Counting the vibrational levels of ²³Na–⁴He

Let ρ = r/(6.6 Å) > 0 be the scaled separation in ²³Na–⁴He, and u = 1/ρ. Without rotation, in cm⁻¹,

H = −B d²/dρ² + V, B = 0.1135, V = −0.76u⁶ − 3.53u⁸ + 3.04u¹⁰.

B belongs to the reduced mass 3.409 daltons. V was fitted to counterpoise-corrected CCSD(T) energies in a diffuse triple-zeta basis from 5.8 to 10.5 Å (rms error 0.8% of the depth), so its coefficients are not the true long-range constants. The rounded numbers define H, whose continuum starts at 0.

Bound the number N of negative eigenvalues, and the scattering length of this model. All claims are about this model, not about experiment.

Bounds on the scattering length, and figures marked "at least" or "at most", are rounded outwards (lower ones down, upper ones up).

The substitution ψ(ρ) = ρφ(u) turns ⟨H⟩/B into ∫(φ′² + qφ²)du, where bound states have φ(0) = 0, and

q = V/(Bu⁴) ≈ −6.696u² − 31.1u⁴ + 26.78u⁶.

The long tail is now a finite well, since q ≥ 0 beyond u ≈ 1.16052. Bargmann's bound is the integral of u|q| over that well, about 3.036 + 12.663 − 11.016 = 4.683, so N ≤ 4.

The curve Au¹⁰ − Cu⁶ is solvable at zero energy, by u·exp(−√(A/B)u⁴/4) times Laguerre polynomials, and gains a level each time C/√(AB) passes 5, 13, 21, …. It lies under V for A = 1.3 and C = 2.551, as 1.791 − 3.53u² + 1.74u⁴ ≥ 0. Then C/√(AB) = 6.64, so N ≤ 1.

By Sturm's oscillation theorem, N is the number of nodes of the solution of φ″ = qφ that decays into the repulsive wall; it need not vanish at u = 0. Enclose q between staircases and integrate from a point beyond which q ≥ 0. The higher staircase, started with φ = 0, raises H and can only lose nodes. The lower one, started with φ′ = 0, can only gain them. On 5 steps of 0.24, with the phase 0.24√(−q) of each step in units of π:

u | q at most | phase | nodes so far | q at least | phase | nodes so far
1.2 to 0.96 | 5.9 | – | 0 | −11.7 | 0.26 | 0
0.96 to 0.72 | −8 | 0.22 | 0 | −11.8 | 0.26 | 1
0.72 to 0.48 | −2.8 | 0.13 | 0 | −8.1 | 0.22 | 1
0.48 to 0.24 | −0.4 | 0.05 | 0 | −2.9 | 0.13 | 1
0.24 to 0 | 0 | – | 0 | −0.5 | 0.05 | 1

These staircases give 0 ≤ N ≤ 1. Once the two counts agree, no level crosses zero between the staircases, and the scattering length −6.6φ′(0)/φ(0) Å lies between theirs. Starting from u = 1.8:

steps | N | scattering length (Å) | time
16 | 0 to 1 | no bound | 20 ms
64 | 1 | [19.7, 27.6] | 80 ms
256 | 1 | [21.7, 23.7] | 10 ms
1024 | 1 | [22.38, 22.85] | 50 ms

So ²³Na–⁴He has exactly 1 vibrational level in this model. Bargmann's integral is 4.68 times that, and the solvable curve is sharp. The semiclassical count, the integer part of ∫√(−q)du/π + 3/8 = 1.082, is right. Gribakin and Flambaum's estimate of the length is 5.07477(1 − tan 0.5822505π) = 24.28 Å, which is too high by at least 1.4 Å. Some other isotopes, with 1024 steps:

pair | B | semiclassical | N | scattering length (Å)
²³Na–³He | 0.1452 | 1.00 | 1 | [78.7, 88.7]

Gaps and ratios use the printed bounds unless stated. Intermediate decimals and uncertified values are each rounded from full precision.